Ground state of a quantum graph with one independent loop and three Dirichlet ends

The wires are AB, AI, CD, CE, FH, HJ of length 1; BC, CF, FG, HI, AO, BO, IO of length 2. On each, the Hamiltonian is −d²/dx². At an end marked O, ψ = 0. At the vertices A to J, ψ is continuous and its outgoing slopes add up to zero. Bound the lowest level λ₁.

Bounds are rounded outwards (lower ones down, upper ones up), and the tabulated energies are rounded up. Gaps come from the printed bounds.

The total length is 20, and cutting CD, CE, FG or HJ would isolate a part from O, so rearrangement onto an interval with one free end gives λ₁ ≥ π²/1600 ≥ 0.00616.

The torsion function w solves −w″ = 1. Its vertex values, named after the vertices, obey Σ(own − neighbour's)/ℓ = Σℓ/2, summed over a vertex's wires, of lengths ℓ:

5A − 2B − 2I = 4
−2A + 4B − C = 5
−B + 6C − 2D − 2E − F = 6
−2C + 2D = 1
−2C + 2E = 1
−C + 4F − G − 2H = 5
−F + G = 2
−2F + 5H − I − 2J = 4
−2A − H + 4I = 5
−2H + 2J = 1

So (A, B, C, D, E, F, G, H, I, J) = (3600, 4164, 7706, 7881, 7881, 8448, 9148, 7594, 4136, 7769)/350.

wire | ℓ | w, with x from the first end | maximum | ∫w | ∫w²
AB | 1 | 72/7 + 739x/350 − x²/2 | 11.90 at B | 11.1748 | 125.093
AI | 1 | 72/7 + 711x/350 − x²/2 | 11.82 at I | 11.1348 | 124.180
BC | 2 | 2082/175 + 303x/50 − x²/2 | 22.02 at C | 34.5810 | 615.035
CD | 1 | 3853/175 + x − x²/2 | 22.52 at D | 22.3505 | 499.566
CE | 1 | 3853/175 + x − x²/2 | 22.52 at E | 22.3505 | 499.566
CF | 2 | 3853/175 + 103x/50 − x²/2 | 24.14 at F | 46.8210 | 1096.894
FG | 2 | 4224/175 + 2x − x²/2 | 26.14 at G | 50.9410 | 1298.201
FH | 1 | 4224/175 − 97x/50 − x²/2 | 24.14 at F | 23.0005 | 529.519
HI | 2 | 3797/175 − 197x/50 − x²/2 | 21.70 at H | 34.1810 | 600.482
HJ | 1 | 3797/175 + x − x²/2 | 22.20 at J | 22.0305 | 485.364
AO | 2 | 72/7 − 29x/7 − x²/2 | 72/7 at A | 230/21 | 77.654
BO | 2 | 2082/175 − 866x/175 − x²/2 | 11.90 at B | 12.5638 | 102.559
IO | 2 | 2068/175 − 859x/175 − x²/2 | 11.82 at I | 12.4838 | 101.241

For a positive function, the least value of −w″/w is a lower bound (Barta), so λ₁ ≥ 1/max w ≥ 0.03825. As a trial state, w gives λ₁ ≤ ∫w/∫w² ≈ 314.57/6155.4, at most 0.05111.

A bound on λ₂ comes from the trace of the Green function. Between vertices it is the inverse R of the conductance matrix, and 175R has the lower triangle

A: 150
B: 100 174
C: 100 146 384
D: 100 146 384 559
E: 100 146 384 384 559
F: 100 118 272 272 272 426
G: 100 118 272 272 272 426 776
H: 100 104 216 216 216 328 328 384
I: 100 76 104 104 104 132 132 146 174
J: 100 104 216 216 216 328 328 384 146 559

Setting ψ = 0 at all vertices lowers no level, and reduces Σ1/λₙ by T = Σℓ(Rᵤᵤ + Rᵤᵥ + Rᵥᵥ)/3 = (424 + 424 + 1408 + 1327 + 1327 + 2164 + 3256 + 1138 + 1408 + 1327 + 300 + 348 + 348)/525 = 15199/525. It leaves the lowest levels π²/4 and π²/4. So 1/λ₁ ≤ T + 4/π², or λ₁ ≥ 0.03406, and 1/λ₂ ≤ T + 8/π² − 1/0.05111, or λ₂ ≥ 0.098.

With more digits, the energy of w is 314.565/6155.36 ≈ 0.051104, and its variance is 20/6155.36 − 0.051104² ≈ 0.0006376. Temple's bound is 0.051104 − 0.0006376/(0.098 − 0.051104), so λ₁ ≥ 0.03750, no better than Barta's 0.03825. Each further step solves −v″ = w and replaces w by v. The table gives its energy and variance, and Temple's bound both with λ₂ ≥ 0.098 and with λ₂ ≥ 0.275, which an exact count of levels proves.

step | upper | variance | lower, with 0.098 | with 0.275 | smaller gap/upper | time so far
1 | 0.051105 | 0.000638 | 0.03750 | 0.04825 | 5.6% | <1 ms
2 | 0.0500512 | 5.5×10⁻⁶ | 0.049936 | 0.050026 | 0.050% | 2 ms
3 | 0.050035462 | 9.1×10⁻⁸ | 0.05003356 | 0.05003505 | 0.00082% | 4 ms
4 | 0.0500351795 | 1.742×10⁻⁹ | 0.0500351431 | 0.0500351717 | 1.6×10⁻⁵% | 6 ms